Glauber dynamics of the Ising ferromagnet on the breathing kagome lattice

Every site of the breathing kagome lattice (each site has 2 up-triangle bonds and 2 down-triangle bonds) has a spin + or −. A configuration's weight has a factor 5/2 per up-triangle bond with equal spins and 10/9 per down-triangle bond with equal spins. At rate 1 each site is redrawn given the rest. Bound the generator's least nonzero decay rate Δ, for all large periodic systems whose sides are multiples of 6 cells.

All bounds and ranges are rounded outwards (lower limits down, upper ones up). The percentage width comes from the printed bounds.

Dobrushin's bound. A one-site difference between two coupled copies heals at rate 1. It spreads to a neighbour no faster than its influence, the total variation by which it changes that neighbour's law. So Δ ≥ 1 − Σ influence. Throughout, outside neighbours are treated as independent, even if shared or adjacent, which only adds cases. A site's law, as one neighbour (the partner) changes, with one row for each value of its odds:
other neighbours | odds +:− without the partner | P(+) if the partner is +, − | influence (decimals rounded up)
up-triangle bond:
up-triangle +, down-triangle ++ | 250:81 | 625/706, 100/181 | 0.3328
up-triangle +, down-triangle +− | 5:2 | 25/29, 1/2 | 21/58
up-triangle +, down-triangle −− | 81:40 | 81/97, 81/181 | 0.3876
up-triangle −, down-triangle ++ | 40:81 | 100/181, 16/97 | 0.3876
up-triangle −, down-triangle +− | 2:5 | 1/2, 4/29 | 21/58
up-triangle −, down-triangle −− | 81:250 | 81/181, 81/706 | 0.3328
down-triangle bond:
up-triangle ++, down-triangle + | 125:18 | 625/706, 25/29 | 475/20474
up-triangle ++, down-triangle − | 45:8 | 25/29, 81/97 | 76/2813
up-triangle +−, down-triangle + | 10:9 | 100/181, 1/2 | 19/362
up-triangle +−, down-triangle − | 9:10 | 1/2, 81/181 | 19/362
up-triangle −−, down-triangle + | 8:45 | 16/97, 4/29 | 76/2813
up-triangle −−, down-triangle − | 18:125 | 4/29, 81/706 | 475/20474
With the largest influences rounded up, 1 − (2·0.3876 + 2·19/362) gives Δ ≥ 0.119.

Pairs. Minus the generator is a sum H of projectors hₓ = 1 − (conditional average over site x), which commute unless adjacent, so H² ≥ H + Σ{h,h′} over bonds. Also {h,h′} ≥ −c(h + h′), with c the two sites' maximal correlation given the rest. The largest distinct values:
bond | their odds without each other | joint weights | c²
up-triangle | 81:40, 81:40 | [[6561,1296], [1296,1600]] | 0.1502
down-triangle | 10:9, 10:9 | [[100,81], [81,81]] | 1539²/(181·162·181·162) = 361/131044
So the largest c on each bond equals the largest influence, and this gains nothing on Dobrushin.

The coefficient of h may depend on the other sites, which h leaves alone. An exact check shows {h,h′} + ah + a′h′ ≥ 0 with these a, listed by the site's odds without its partner, for partner +, −:
down-triangle bond: 125:18 → 0.024, 0.024; 45:8 → 0.035, 0.026; 10:9 → 0.053, 0.053; 18:125 → 0.024, 0.024; 9:10 → 0.053, 0.053; 8:45 → 0.026, 0.035
up-triangle bond: 250:81 → 0.387, 0.322; 5:2 → 0.381, 0.357; 81:40 → 0.384, 0.394; 40:81 → 0.394, 0.384; 81:250 → 0.322, 0.387; 2:5 → 0.357, 0.381
Over its bonds, a site's a add up, for example, to 0.024 + 0.035 + 2·0.381 = 0.821 amid up-triangle ++, down-triangle +−; 2·0.026 + 2·0.384 = 0.82 amid up-triangle ++, down-triangle −−; 2·0.053 + 0.322 + 0.394 = 0.822 amid up-triangle +−, down-triangle ++; 0.053 + 0.053 + 0.357 + 0.357 = 0.82 amid up-triangle +−, down-triangle +−; 2·0.053 + 0.394 + 0.322 = 0.822 amid up-triangle +−, down-triangle −−; 2·0.026 + 2·0.384 = 0.82 amid up-triangle −−, down-triangle ++; 0.024 + 0.035 + 2·0.381 = 0.821 amid up-triangle −−, down-triangle +−. The largest possible sum is 0.822, so Δ ≥ 0.178.

Clusters. A semidefinite program shares the products in H² among the bonds and the connected sets of k sites, so that each set's Σb{h,h′} + Σah is ≥ 0 for every boundary. Then Δ ≥ 1 − Σa, summed over the sets that contain a site.
k | shapes | boundary cases | Δ ≥ (each a constant) | Δ ≥ (each a depends on the neighbours) | unknowns in the latter | seconds
2 | 2 | 42 | 0.119 | 0.180 | 24 | 0.05
3 | 3 | 206 | 0.179 | 0.2099 | 87 | 0.4
4 | 4 | 786 | 0.195 | 0.2133 | 168 | 8
Without the positive products of non-neighbours, k = 4 gives 0.2109.

Upper bound. Δ ≤ ⟨H²⟩/⟨H⟩ for any test function. Take Σεₓuₓ, with u = 1, −1 on +, − and ε of one sign. With dₓ = hₓuₓ, the ratio is 1 + 2Σ_bonds Re(ε*ε′)⟨dd′⟩/Σ_sites |ε|²⟨d²⟩. Each average lies between its extremes over all boundary conditions of a surrounding patch:
patch | ⟨d²⟩ | ⟨dd′⟩ up-triangle | ⟨dd′⟩ down-triangle | Δ ≤
7 sites (0.02 s) | 0.575 to 0.593 | −0.214 to −0.206 | −0.0184 to −0.0177 | 0.246
10 sites (0.02 s) | 0.578 to 0.592 | −0.213 to −0.207 | −0.0184 to −0.0177 | 0.241
14 sites (0.04 s) | 0.584 to 0.588 | −0.213 to −0.209 | −0.0183 to −0.0178 | 0.229
20 sites (0.7 s) | 0.585 to 0.587 | −0.2118 to −0.2112 | −0.01821 to −0.0181 | 0.2188
Per cell, the last is 1 + (−6·0.2112 − 6·0.0181)/(3·0.587). So 0.2133 ≤ Δ ≤ 0.2188, a width of 2.5% of the upper bound.